Zero-range trimers of one atom each of ⁸⁸Sr, ⁵³Cr and ⁴⁰K

One atom each of ⁸⁸Sr, ⁵³Cr and ⁴⁰K are at rest in the continuum, with orbital angular momentum L = 0. Units are such that ħ²/2m = 5/11, 40/53 and 1. The ⁸⁸Sr–⁴⁰K and ⁵³Cr–⁴⁰K pairs alone have zero-range s-wave forces, which act only while the third particle's wave number q is below Λ = 1. The scattering length is a₁ = −30, −200, −1000, ∞, 1000, 100 or 10 for the first, with a₂ = 200. Enclose the trimers' energies E = −B.

Bounds and ranges are rounded outwards (lower ends down, upper ends up), with λ and each entry of Schur's maximum rounded up. Percentage excesses come from the printed bounds.

Counting levels. Below the dimer threshold, the number of levels under −B equals the number of eigenvalues above 1 of the Skorniakov–Ter-Martirosian kernel K(q, q′) on 0 < q < Λ (Birman–Schwinger). With k = ħ²/2m, a pair ij and its spectator l have kinetic energy κp² + νq², where κ = kᵢ + kⱼ and ν = kₗ + kᵢkⱼ/κ, and d(q) is the pair's inverse scattering amplitude. Passing a particle k from a pair κ to a pair κ′ contributes w/(π sin φ) times the Legendre function Q₀(z) = artanh(1/z), where sin φ = k/√(κκ′) and w counts the exchanges:
⁸⁸Sr–⁴⁰K has κ = 16/11 and ν ≈ 1.067, so d₁(q) = √(0.7337q² + (11/16)B) − 1/a₁;
⁵³Cr–⁴⁰K has κ = 93/53 and ν ≈ 0.8847, so d₂(q) = √(0.5042q² + (53/93)B) − 1/a₂;
w = 1 and sin φ ≈ 0.6259 give K₁₂ ≈ 0.5085 Q₀[((93/53)q² + (16/11)q′² + B)/(2qq′)]/√(d₁(q) d₂(q′)).
K is symmetric, and its other blocks vanish. These decimals are rounded, and everything is calculated from the unrounded κ, ν and sin φ.

Scale invariance. At B = 1/a = 0 and without the cut-off, each block multiplies q^(is − 1/2) by 2w sinh(φs)/[s sin 2φ cosh(πs/2)], with q measured in units of √κ. At s = 0 these form the matrix [0, 1.3855; 1.3855, 0], whose top eigenvalue is at most λ = 1.386. It falls to 1 at s₀ ∈ [0.56438, 0.56439], so when every a is infinite there is an Efimov tower, with energy ratios tending to exp(2π/s₀) ≈ 6.84×10⁴. Since Q₀ is positive and falls as B grows, Schur's test rules out levels below −B if d(q) ≥ λq√(ν/κ) for all q < Λ. Take a₁ = −200, where the threshold is at B ≈ 4.387×10⁻⁵. The worst q is Λ, so B ≤ max of κ(λΛ√(ν/κ) + 1/a)² − νΛ², that is of 0.966 and 0.833.

Sharper tests. A trace of K² or K⁴ below 1 also excludes levels. For two-sided bounds, K is interpolated at n Gauss points on each of about 10 panels (more at shallower depths). Analyticity bounds the error in the Hilbert–Schmidt norm by a δ ∝ 3⁻ⁿ, and no eigenvalue moves by more. For the lowest level:
test | B ≥ | B ≤ | its excess over the best lower bound | time
Schur's test | – | 0.966 | 2.3×10⁵% | <0.01 s
tr K² < 1 | – | 0.0193 | 4447% | 0.06 s
tr K⁴ < 1 | – | 0.00413 | 873% | 0.07 s
n = 7, δ ≈ 0.19 | – | 0.0101 | 2279% | 0.07 s
n = 10, δ ≈ 0.0070 | 0.00036 | 0.00050 | 18% | 0.1 s
n = 14, δ ≈ 8.7×10⁻⁵ | 0.0004236 | 0.0004253 | 0.20% | 0.2 s
n = 19, δ ≈ 3.6×10⁻⁷ | 0.000424464 | 0.000424475 | 0.0026% | 0.3 s
At that level K's largest eigenvalues in size are about 1.000, −1.000, −0.479, 0.479 and −0.208; all but the 1 are slack in the traces. As the depth below threshold shrinks, the three highest eigenvalues rise (uncertified; the trace runs over all, unrounded):
depth | first | second | third | tr K²
0.04 | 0.5908 | 0.1289 | 0.0289 | 0.7331
0.004 | 0.8391 | 0.3015 | 0.1026 | 1.614
0.0004 | 0.9973 | 0.4754 | 0.2057 | 2.546
4×10⁻⁵ | 1.096 | 0.6147 | 0.3047 | 3.404
4×10⁻⁶ | 1.150 | 0.6939 | 0.3616 | 3.963
4×10⁻⁸ | 1.182 | 0.7353 | 0.3889 | 4.284

The spectrum, with n = 19 (14 for the last column) and up to five levels. Depths are measured from the threshold.
a₁ | threshold B | depths of the levels | any other is shallower than
−30 | 4.387×10⁻⁵ | none found | 4×10⁻⁹
−200 | 4.387×10⁻⁵ | [0.0003805, 0.0003807] | 4×10⁻⁹
−1000 | 4.387×10⁻⁵ | [0.0005438, 0.0005439] | 4×10⁻⁹
∞ | 4.387×10⁻⁵ | [0.0005892, 0.0005893] | 4×10⁻⁹
1000 | 4.387×10⁻⁵ | [0.0006365, 0.0006367] | 4×10⁻⁹
100 | 0.0001455 | [0.001045, 0.001046] | 1×10⁻⁸
10 | 0.01455 | [0.001251, 0.001252] | 1×10⁻⁶